TM gap above band 3 of a centred rectangular photonic crystal of round rods, with plane group c2mm

Light in the plane of an infinite crystal obeys −∇²E = (2πν)² εE, for the field perpendicular to the plane, where ν is 1 over the vacuum wavelength. The cell is spanned by perpendicular vectors of lengths 1 and 0.8, with the extra translation (1/2, 1/2). With centres in fractional coordinates, ε = 12 in discs of radius 0.1 centred at (1/4, 1/4) and (1/4, 3/4); ε = 12 in a disc of radius 0.07 centred at (0, 0); and ε = 1 elsewhere. Bound max ν₃(k) and min ν₄(k) over the Brillouin zone.

Bounds, including that on |k|, are rounded outwards (lower ones down, upper ones up). So are the percentages that bound gap/midgap, which come from the printed bounds on ν.

Wave vectors are listed in the reciprocal basis, so exp(2πi G·r) is periodic for integers G = (h, j) with h + j even, and |G|² = h² + 1.5625j². The discs fill f = 4×π×0.1²/0.8 ≈ 0.1571 and 2×π×0.07²/0.8 ≈ 0.03848 of the cell. So ε has mean 3.151 and Fourier coefficients 11 × Σ f F S, where F = 2J₁(x)/x at x = 2π|G| × radius, and S is the mean of exp(−2πi G·r) over the centres. These are the first few, with each entry calculated from unrounded values:

G | G² | x | F | S | coefficient
(1, 1) | 2.5625 | 1.01, 0.70 | 0.879, 0.939 | 0, 1 | 0.398
(2, 0) | 4 | 1.26, 0.88 | 0.815, 0.906 | −1, 1 | −1.025
(0, 2) | 6.25 | 1.57, 1.10 | 0.722, 0.856 | −1, 1 | −0.885
(2, 2) | 10.25 | 2.01, 1.41 | 0.573, 0.772 | 1, 1 | 1.316
(3, 1) | 10.5625 | 2.04, 1.43 | 0.562, 0.765 | 0, 1 | 0.324
(1, 3) | 15.0625 | 2.44, 1.71 | 0.420, 0.677 | 0, 1 | 0.287
(4, 0) | 16 | 2.51, 1.76 | 0.393, 0.660 | 1, 1 | 0.958

Write [g] for a function's matrix in the kept plane waves. Ritz's method, with [ε], gives upper bounds. By Cauchy–Schwarz, multiplication by a positive g is at least the operator that is [1/g]⁻¹ on those waves and 0 on the rest. Apply that to g = c − ε, with a constant c > 12. The omitted waves then decouple and see ε = c. So replacing [ε] by c − [1/g]⁻¹ gives lower bounds, so long as each omitted wave has |k + G|² ≥ cν².

Symmetry and time reversal leave 1/4 of the zone, a quadrilateral with corners Γ = (0, 0), (1, 0), (1, 9/50) and (0, 41/50). There |k| ≤ 1.025, so c = (least omitted |G| − 1.025)²/1.07², rounded down, serves up to ν = 1.07. Where a coarse search puts the edges:

waves | next G² | c | ν₃ at Γ | ν₄ at (1, 0) | time
17 | 15.0625 | 7.12 | ≤ 0.784, no lower bound | ≤ 0.942, no lower bound | 4 ms
41 | 36 | 21.6 | [0.720, 0.756] | [0.831, 0.891] | 10 ms
131 | 104 | 73.4 | [0.7468, 0.7516] | [0.8726, 0.8786] | 41 ms
349 | 281 | 216 | [0.75017, 0.75106] | [0.8765, 0.8777] | 0.3 s

With 349 waves, the symmetry points and corners have:

k | vacuum ν² | ν₃ | ν₄
Γ | 0, 41/16 (×4) | [0.750, 0.752] | [0.981, 0.984]
(1/2, 1/2) | 0.64 (×2), 2.64 (×2) | [0.712, 0.714] | [0.985, 0.987]
(1, 0) | 1 (×2), 25/16 (×2) | [0.587, 0.589] | [0.876, 0.878]
(1, 9/50) | 1.05 (×3), 2.18 | [0.613, 0.615] | [0.895, 0.897]

The quadratic form is convex in k. So on a triangle, the top Ritz value in the centre's three lowest states is greatest at a corner, and bounds ν₃ from above. Five triangles give ν₃ ≤ 0.8117, as the two worst cells each keep the better bound that the same test gave on a larger cell, from which they were cut:

corners | its ν there | bound kept from a larger cell
Γ, (1/2, 0), (1/2, 9/100) | 0.7861, 0.6982, 0.7002 | –
Γ, (1/2, 1/2), (0, 41/50) | 0.8279, 0.7418, 0.6636 | 0.8117 on Γ, (1, 9/50), (0, 41/50)
Γ, (1, 9/50), (1/2, 1/2) | 0.8204, 0.6682, 0.7383 | 0.8117 on Γ, (1, 9/50), (0, 41/50)
(1/2, 0), (1, 0), (1/2, 9/100) | 0.6969, 0.6041, 0.7007 | –
(1/2, 9/100), (1, 0), (1, 9/50) | 0.7179, 0.5935, 0.6196 | –

For ν₄, take the lower-bound form, replace it by its tangent in k at the centre, and add a large penalty, of rank three, on its own three lowest states there. The least eigenvalue is then at most ν₄², and concave in k, so it's least at a corner. Five triangles give ν₄ ≥ 0.8312:

corners | its ν there
Γ, (1/2, 9/100), (1/2, 1/2) | 0.9380, 0.9372, 0.9364
Γ, (1/2, 1/2), (0, 41/100) | 0.9346, 0.9333, 0.9764
Γ, (1, 0), (1, 9/50) | 0.8965, 0.8312, 0.8408
(0, 41/100), (1/2, 1/2), (0, 41/50) | 0.9721, 0.9470, 0.8584
(1/2, 9/100), (1, 9/50), (1/2, 1/2) | 0.9232, 0.8544, 0.9538

Now bisect the worst cell repeatedly, each half keeping its parent's bound if that is better.

triangles | max ν₃ ≤ | min ν₄ ≥ | gap/midgap ≥ | time
2 + 2 | 0.8567 | 0.7183 | not proved | 0.2 s
5 + 5 | 0.8117 | 0.8312 | 2.3% | 0.6 s
20 + 20 | 0.7548 | 0.8735 | 14.5% | 2.5 s
80 + 80 | 0.7511 | 0.8765 | 15.4% | 11 s

So 0.7511 < ν < 0.8765 has no TM mode. Conversely ν₃ ≥ 0.75017 at Γ and ν₄ ≤ 0.8777 at (1, 0), which encloses both edges and limits the ratio to 15.7%. Before rounding, the cutoff's uncertainty in those two levels makes up nearly all of the enclosures' combined width. Those two Ritz states hold 93% and 61% of their electric energy where ε = 12.

TE modes fill this gap: band 2 runs from below 0.69 at (1/2, 1/2) to above 1.011 at Γ.

With 143 waves and other sizes:

radius | max ν₃ | min ν₄
0.085, 0.055 | [0.840, 0.849] | [0.971, 0.980]
0.095, 0.065 | [0.772, 0.781] | [0.903, 0.913]
0.105, 0.075 | [0.720, 0.728] | [0.837, 0.846]
0.115, 0.085 | [0.680, 0.686] | [0.776, 0.784]

Raising ε anywhere lowers every frequency, so 0.781 < ν < 0.837 stays free of TM modes even if each radius errs independently by up to 0.005.